Bounds on ground-state correlations in the Kondo–Hubbard model on the diamond chain with flux π at n = 1

Spin-½ electrons move on an infinite one-dimensional lattice with sites A, B and C in each cell. Each site i also has a localized spin ½, labelled i′. Each cell's bonds, with the far end's cell offset in brackets, are A–B, A–C, B–A(1), with t = 1; C–A(1), with t = −1. Coordination numbers are 4 for A, and 2 for B and C.

  H = −Σ_bonds t T_ij + Σ_sites [(U/2) q_i² + J_K S_i·S_i′],

with T_ij = Σ_σ (c†_iσ c_jσ + h.c.), q_i = n_i − 1 and S_i the spin at i. Here U = 2 and J_K = 0.5. There is n = 1 electron per site, and e is the ground-state energy per site. What can be proved about ⟨S(B0)·S(B0′)⟩ and ⟨q(B0)²⟩ and about other local means, in any ground state averaged over the translations and point symmetries of H? Sites are named by position, so B1 is site B of cell 1.

Bounds and proved ranges are rounded outwards (lower ends down, upper ends up). Percentages and ratios come from the printed numbers.

Averaging also over spin rotations and the particle–hole symmetry changes none of the means bounded here. The state's expectation values (moments) have the given density, and obey four more kinds of constraint. Minimizing and maximizing a mean over all symmetric moments that do so is a semidefinite program, whose dual certifies the range. Symmetries may change signs of c, so within a type a hopping on a bond of opposite t counts with a minus sign.

Positivity: ⟨O†O⟩ ≥ 0 for every O on one bond, and for all linear combinations of the following. Operators are taken from windows: those of radius 0 to 2, counted in bonds, around the sites A0 B0 hold 2, 6 and 9 sites. The largest supplies c_i; {b_i, S_i′ c_i}. That of radius 1 supplies S_i; {n_i, n_i², S_i S_i′}; c_i c_i; c†_i c_j; c_i c_j; q_i c_j; S_i c_j; c†_i c_j c_j; S_i S_j; q_i c_l. Here a pair i, j is a bond; l is two bonds from i; b_iσ = (2n_i,−σ − 1)c_iσ. Adjoints and all spin components are included, and an index may be primed. These involve 815 moments and give e ≥ −1.1088.

Energy: a ground state lies below every trial state. Uncorrelated sites, filled at random so as to minimize just the on-site terms, have energy −0.375. A Fermi sea among frozen local spins (hardly any net spin) gives e ≤ −0.9946. Matrix-product states of bond dimension 16, 40 and 100 give e ≤ −1.0395, −1.0665 and −1.0689. So the moments' energy is held below −1.0689.

Stationarity: ⟨[H, O]⟩ = 0 for every number-conserving O. A search among O of low degree gave 18 independent equations with no new moments, raising the bound to −1.1074.

Stability: the state is a ground state of H − μN for some chemical potential μ, so ⟨O†[H − μN, O]⟩ ≥ 0. This is imposed for linear combinations of one-site operators from the window of radius 1. Particle–hole symmetry allows μ = 0, so they may add or remove particles. For Hermitian O it is the sum rule ⟨[O, [H, O]]⟩ ≥ 0:
  O = q(B0) gives 2⟨T(A0,B0)⟩ ≥ 0;
  O = Sᶻ(B0) gives 0.5⟨T(A0,B0)⟩ − (1/3)⟨S(B0)·S(B0′)⟩ ≥ 0.

The table has the proved ranges as constraints are added, and then as some are weakened again.
constraints | ⟨S(B0)·S(B0′)⟩ | ⟨q(B0)²⟩ | seconds
single bonds and energy | −0.689 to 0.233 | 0.036 to 0.848 | 0.1
positivity and energy | −0.520 to −0.244 | 0.149 to 0.328 | 4
+ stationarity | −0.472 to −0.251 | 0.207 to 0.302 | 4
+ stability | −0.471 to −0.251 | 0.210 to 0.301 | 4
all four, with the mean-field ceiling −0.9946 | −0.506 to −0.110 | 0.197 to 0.376 | 5
no energy ceiling | −0.511 to −0.083 | 0.196 to 0.394 | 4
no energy ceiling and no stability | −0.647 to 0.250 | 0.000 to 1.000 | 3
For ⟨S(B0)·S(B0′)⟩, stationarity narrows the range by 20%. With no ceiling it is 1.9 times as wide, and there stability cuts 52% of the range. For ⟨q(B0)²⟩, stationarity narrows the range by 47%, and stability then narrows it by 4.2%. With no ceiling it is 2.2 times as wide, and there stability cuts 80% of the range.

With all constraints, the proved ranges are these, beside uncertified values.
mean | bonds apart | proved range | best trial state | mean field
⟨q(B0)²⟩ | 0 | 0.210 to 0.301 | 0.255 | 0.295
⟨q(A0)²⟩ | 0 | 0.348 to 0.452 | 0.390 | 0.460
⟨T(A0,B0)⟩ | 1 | 0.856 to 0.972 | 0.923 | 0.960
⟨S(B0)·S(B0′)⟩ | 0 | −0.471 to −0.251 | −0.359 | −0.160
⟨S(A0)·S(A0′)⟩ | 0 | −0.232 to −0.032 | −0.112 | −0.070
⟨S(A0)·S(B0)⟩ | 1 | −0.203 to −0.078 | −0.149 | −0.131
⟨S(A0′)·S(B0′)⟩ | 1 | −0.387 to 0.230 | −0.285 | −0.250
⟨S(A0′)·S(A1′)⟩ | 2 | −0.748 to 0.250 | 0.228 | 0.250
⟨S(B0)·S(C0)⟩ | 2 | −0.302 to 0.250 | 0.068 | 0.103
⟨S(B0)·S(C1)⟩ | 2 | −0.299 to 0.250 | 0.070 | 0.107
⟨S(B0′)·S(C1′)⟩ | 2 | −0.641 to 0.250 | 0.178 | 0.250
⟨S(B0′)·S(C0′)⟩ | 2 | −0.644 to 0.250 | 0.182 | 0.250
⟨q(A0) q(B0)⟩ | 1 | −0.130 to −0.061 | −0.092 | −0.115
⟨q(B0) q(C1)⟩ | 2 | −0.099 to 0.073 | −0.014 | −0.016

The sign of the spin correlation is antiferromagnetic for ⟨S(B0)·S(B0′)⟩, ⟨S(A0)·S(A0′)⟩ and ⟨S(A0)·S(B0)⟩, and left open for ⟨S(A0′)·S(B0′)⟩, ⟨S(A0′)·S(A1′)⟩, ⟨S(B0)·S(C0)⟩, ⟨S(B0)·S(C1)⟩, ⟨S(B0′)·S(C1′)⟩ and ⟨S(B0′)·S(C0′)⟩. The ranges prove, for instance, ⟨q(A0)²⟩ > ⟨q(B0)²⟩ and ⟨S(A0)·S(A0′)⟩ > ⟨S(B0)·S(B0′)⟩. They exclude the mean-field value of ⟨q(A0)²⟩ and ⟨S(B0)·S(B0′)⟩. The energy itself is known to 5.5% of the 0.6939 gained over the uncorrelated sites: −1.1074 ≤ e ≤ −1.0689.